Two qubits with XY exchange, and one mode with transverse coupling

With Pauli matrices X, Y, Z and an untruncated oscillator a, in units of a's quantum,
H = Z₁ + Z₂ + 0.25(X₁X₂ + Y₁Y₂) + a†a + 0.6X₁(a + a†).
Bound the ground energy E from below, by sums of squares and by constraints on the ground state's moments.

Bounds are rounded outwards (lower ones down, upper ones up). Gaps and percentages come from the printed numbers, unless stated otherwise.

H is real and commutes with Z₁Z₂(−1)^(a†a). A Ritz state with up to 8 quanta gives E ≤ −2.13478222, which is S ≈ 0.135 below the uncoupled level at −2.000. Dropping the square A†A with A = 0.6X₁ + a leaves −0.36 + Z₁ + Z₂ + 0.25(X₁X₂ + Y₁Y₂), so E ≥ −2.3600, a gap of 1.7 S.

Any other squares A†A may be dropped too, if what remains acts on the qubits alone. Letting A combine a, a† and qubit operators of the same symmetry gives −2.1443, closing 96% of that gap. Further terms in A, the best pair first, with the runners-up in brackets:
Z₁Z₂a and Z₁Z₂a†: −2.13549, 99.7% closed (in their place, the pair with Z₁a would reach about −2.13556 and that with Y₁Y₂a −2.14162).

Pruned and rounded, such a certificate is H = R + Σ Qᵢⱼvᵢ†vⱼ, with Q positive semidefinite and given by its lower triangle:
v = (X₁, X₂, iY₁Z₂, iZ₁Y₂, a, a†, Z₁Z₂a, Z₁Z₂a†),
Q = [0.54; 0.059, 0.012; 0.512, 0.066, 0.54; 0.066, 0.008, 0.059, 0.012; 0.207, −0.014, 0.093, 0.014, 0.478; 0.093, 0.014, 0.093, 0.014, 0, 0.022; 0.093, 0.014, 0.207, −0.014, −0.02, 0, 0.478; 0.093, 0.014, 0.093, 0.014, 0, 0.02, 0, 0.022].
Expanding reproduces H's terms with oscillators, here up to adjoints:
X₁a: 0.207 + 0.093 + 0.207 + 0.093 = 0.6
a†a: 0.478 + 0.022 + 0.478 + 0.022 = 1
X₂a: −0.014 + 0.014 − 0.014 + 0.014 = 0
iY₁Z₂a: −0.093 + 0.093 − 0.093 + 0.093 = 0
iZ₁Y₂a: −0.014 + 0.014 − 0.014 + 0.014 = 0
Z₁Z₂a†a: −2·0.02 + 2·0.02 = 0
What remains is R = −1.148 + Z₁ + Z₂ + 0.014(X₁X₂ − Y₁Y₂) + Z₁Z₂, whose lowest eigenvalue gives E ≥ −2.149. This short version closes 94% of the first gap.

Allowing every A that is linear in the oscillator is the same as minimizing ⟨H⟩ over moments of degree 2 with all ⟨A†A⟩ ≥ 0, and gives −2.13533. An eigenstate also has ⟨[H, O]⟩ = 0, which that optimum violates. Of the most violated cases, these four gain most, with shares from unrounded bounds:
[H, X₁X₂a²] = −1.2X₂a − 2X₁X₂a² + 2i(X₁Y₂a² + Y₁X₂a²) has the mean −0.043. Imposed alone, it closes 50% of what is left.
[H, iX₁Y₂a†a] = 0.6i(Y₂a − Y₂a†) + 0.5(Z₁a†a − Z₂a†a) + 2(X₁X₂a†a − Y₁Y₂a†a) has the mean 0.012. Imposed alone, it closes 43% of what is left.
[H, iX₁Y₂a²] = −1.2iY₂a + 0.5(Z₁a² − Z₂a²) + 2(X₁X₂a² − Y₁Y₂a²) − 2iX₁Y₂a² has the mean 0.035. Imposed alone, it closes 41% of what is left.
[H, Z₁X₂a] = −0.6iY₁X₂ − 0.5iY₁a − Z₁X₂a + 2iZ₁Y₂a − 1.2i(Y₁X₂a² + Y₁X₂a†a) has the mean 0.010. Imposed alone, it closes 6.6% of what is left.
A ground state has ⟨O†[H, O]⟩ ≥ 0 as well, since O cannot lower its energy. One case limits the fourth moment:
O = a²: ⟨1.2X₁a†²a + 2a†²a²⟩ ≤ 0.

In the table O runs over the products whose commutator fits the degree, and ⟨Oᵢ†[H, Oⱼ]⟩ is a positive matrix.
constraints | moments | lower bound | gap/S | time
degree 2: squares | 27 | −2.13533 | 0.0041 | 10 ms
and [H, O] | 27 | −2.134818 | 2.7e-4 | 10 ms
and O†[H, O] | 27 | −2.13478223* | 7.4e-8 | 50 ms
degree 4: squares alone | 65 | −2.13533 | 0.0041 | 40 ms
and O†[H, O] for O = a² | 65 | −2.1347844 | 1.6e-5 | 30 ms
and [H, O] | 65 | −2.13478238 | 1.2e-6 | 40 ms
and O†[H, O] | 65 | −2.13478223* | 7.4e-8 | 90 ms
*Proved, but the solver was too inaccurate to tell whether these constraints give more.
Squares of degree 4 alone gain nothing, as their quartic terms cannot cancel. The solver's residuals are bounded with the ground state's ‖aᵏψ‖ ≤ 0.6ᵏ, which follows from taking those powers for O. Maximizing ⟨H⟩ under the last row's constraints gives E ≤ −2.1347822 with no trial state.

With ⟨H⟩ held below the Ritz bound, the sixth row encloses these moments of the equal mixture of ground states:
moment | first row's optimum (uncertified) | proved
⟨Z₁⟩ | −0.903 | [−0.9040, −0.9039]
⟨Z₂⟩ | −0.997 | [−0.9971, −0.9970]
⟨X₁X₂⟩ | −0.028 | [−0.0281, −0.0280]
⟨Y₁Y₂⟩ | −0.004 | [−0.0048, −0.0047]
⟨X₁a⟩ | −0.249 | [−0.2459, −0.2458]
⟨a²⟩ | 0.150 | [0.1474, 0.1475]
⟨a†a⟩ | 0.072 | [0.0694, 0.0695]